A lower bound from overlapping impurity models for a C₁₁H₁₁ anion with one hexagon in the Hubbard model

The neutral parent is C₁₁H₁₁, with the SMILES [CH2]C(=C)C=Cc1ccccc1. Its 11 carbons, numbered in that order, have one π orbital each, and the 11 bonds are 1–2–3, 4–5–…–11, 2–4 and 6–11. The Hamiltonian is H = −t Σ hᵢⱼ + U Σ nᵢ↑nᵢ↓, where hᵢⱼ = Σσ (c†ᵢσ cⱼσ + h.c.) hops along a bond. Here t = 1 and U = 2, so energies are in units of t.

We bound E₀, the lowest energy of this finite lattice model with 12 π electrons, by writing H as small impurity models plus free electrons.

Bounds are rounded outwards (lower ones down, upper ones up). Gaps and their percentages come from the printed numbers.

The Hückel levels are ±2.166, ±1.825, ±1.292, ±1, ±0.554 and 0, so 12 free electrons close a shell below a gap of 0.554. The best determinant found, with Sᶻ = 1, gives −7.056 and a Lanczos vector of spin 0 over 213,444 determinants gives E₀ ≤ −7.722. The difference, 0.666, serves as the correlation energy.

Let P be the spin-summed density matrix of free electrons at a temperature τ. For τ = 0.5, the best of seven tried for single atoms, the chemical potential is 0.24 and the occupations, each rounded from its full value, are 1.98, 1.97, 1.91, 1.85, 1.66, 1.24, 0.70, 0.36, 0.22, 0.08 and 0.04. In P, atom i is tied to just one other orbital, its bath fᵢ ∝ Σ Pᵢⱼcⱼ over j ≠ i. Since 2n↑n↓ = (n − 1)² + (n − 1), we take from H, for each atom, the two-orbital piece (nᵢ − 1)² − vΣσ(c†ᵢσfᵢσ + h.c.) + a(nᵢ − 1) + b(Σσ f†ᵢσfᵢσ − 1), with fᵢ normalized. What remains has no interaction, and the lowest energies of all the parts add up to a lower bound, although the fᵢ overlap. A piece's lowest energy is taken over all electron numbers. Below, fᵢ is row i of 100P, rounded and without its smallest entries, for the first of the equivalent atoms; v, a and b are tuned; and the slack is the piece's mean in the symmetry-averaged trial state less its bound.

atoms | fᵢ ∝ | v | a | b | energy ≥ | slack
1, 3 | 55c₂ − 9c₅ − 8c₃ − 5c₄ | 0.17 | −0.75 | −0.08 | −0.1520 | 0.077
2 | 55c₁ + 55c₃ + 46c₄ − 6c₆ − 3c₅ | 0.94 | −0.75 | −0.42 | −1.4620 | 0.052
4 | 59c₅ + 46c₂ − 8c₇ − 8c₁₁ − 5c₁ − 5c₃ − 4c₆ + 3c₉ | 0.35 | −0.6 | −0.23 | −0.3859 | 0.128
5 | 59c₄ + 48c₆ − 9c₁ − 9c₃ − 6c₈ − 6c₁₀ − 4c₇ − 4c₁₁ − 3c₂ + 3c₉ | 0.5 | −0.67 | −0.37 | −0.6336 | 0.069
6 | 50c₇ + 50c₁₁ + 48c₅ − 15c₉ − 6c₂ − 4c₄ | 0.56 | −0.59 | −0.46 | −0.7342 | 0.079
7, 11 | 58c₈ + 50c₆ − 16c₁₀ − 8c₄ − 4c₅ − 4c₉ | 0.48 | −0.5 | −0.33 | −0.5874 | 0.068
8, 10 | 58c₇ + 56c₉ − 16c₁₁ − 6c₅ − 3c₁₀ | 0.6 | −0.47 | −0.37 | −0.8018 | 0.044
9 | 56c₈ + 56c₁₀ − 15c₆ − 4c₇ − 4c₁₁ + 3c₄ + 3c₅ | 0.51 | −0.55 | −0.4 | −0.6399 | 0.068

The 11 pieces add up to at least −6.938. H's one-body matrix less theirs has eigenvalues e = 0.0299, 0.4390, 0.7743, 0.7978, 0.7997, 0.8027, 0.8042, 0.8050, 1.1907, 1.5952 and 2.0014, and the remainder is Σ e(n − 1) over those orbitals, plus (U/2)(12 − 11) = 1. With 12 electrons Σ e(n − 1) is at least −2.754, so E₀ ≥ 1 − 2.754 − 6.938 = −8.692. The 11 pieces' slacks add up to 0.774, which is 80% of the 0.97 between this and the upper bound. The pieces take so much hopping that the gap at the Fermi level shrinks from 0.554 to almost nothing in the remainder.

With P unrounded, τ sets how far the baths reach. A piece can also be a bond with its baths (orthogonalized to it and each other), any one-body terms and tuned shares of U. Each bound is found and verified in about 0.2 s for atoms and 0.6 s for bonds, and gaps are shares of the correlation energy.

τ | neighbours' share of Σ Pᵢⱼ², i ≠ j | E₀ ≥ from 11 atoms | gap | E₀ ≥ from 11 bonds | gap
0.1 | 85% | −8.837 | 167% | −8.068 | 52%
0.2 | 89% | −8.748 | 154% | −8.073 | 53%
0.3 | 92% | −8.706 | 148% | −8.081 | 54%
0.5 | 96% | −8.681 | 144% | −8.069 | 52%
0.7 | 98% | −8.738 | 153% | −8.077 | 53%
1 | 99% | −8.838 | 168% | −8.114 | 59%
2 | 99.9% | −8.970 | 187% | −8.191 | 70%

At τ = 0.1, the 13 connected triples with their baths (up to six orbitals, 22 s) give E₀ ≥ −7.804, a gap of 12%. Without baths, the bounds and gaps are −11.675 (594%) for atoms, −10.358 (396%) for bonds, −9.003 (192%) for triples and −8.240 (78%) for connected sets of four. At best, −7.804 ≤ E₀ ≤ −7.722. At other U, the best of those temperatures give:

U | best determinant | E₀ ≤ | τ | E₀ ≥ from atoms | gap | τ | E₀ ≥ from bonds | gap
0.5 | −11.9899 | −12.0372 | 0.1 | −12.1162 | 167% | 0.1 | −12.0576 | 43%
1 | −10.310 | −10.500 | 0.1 | −10.807 | 162% | 0.1 | −10.576 | 40%
4 | −1.964 | −3.352 | 1 | −5.208 | 134% | 1 | −4.170 | 59%
8 | 4.258 | 2.846 | 2 | 0.194 | 188% | 1 | 1.568 | 91%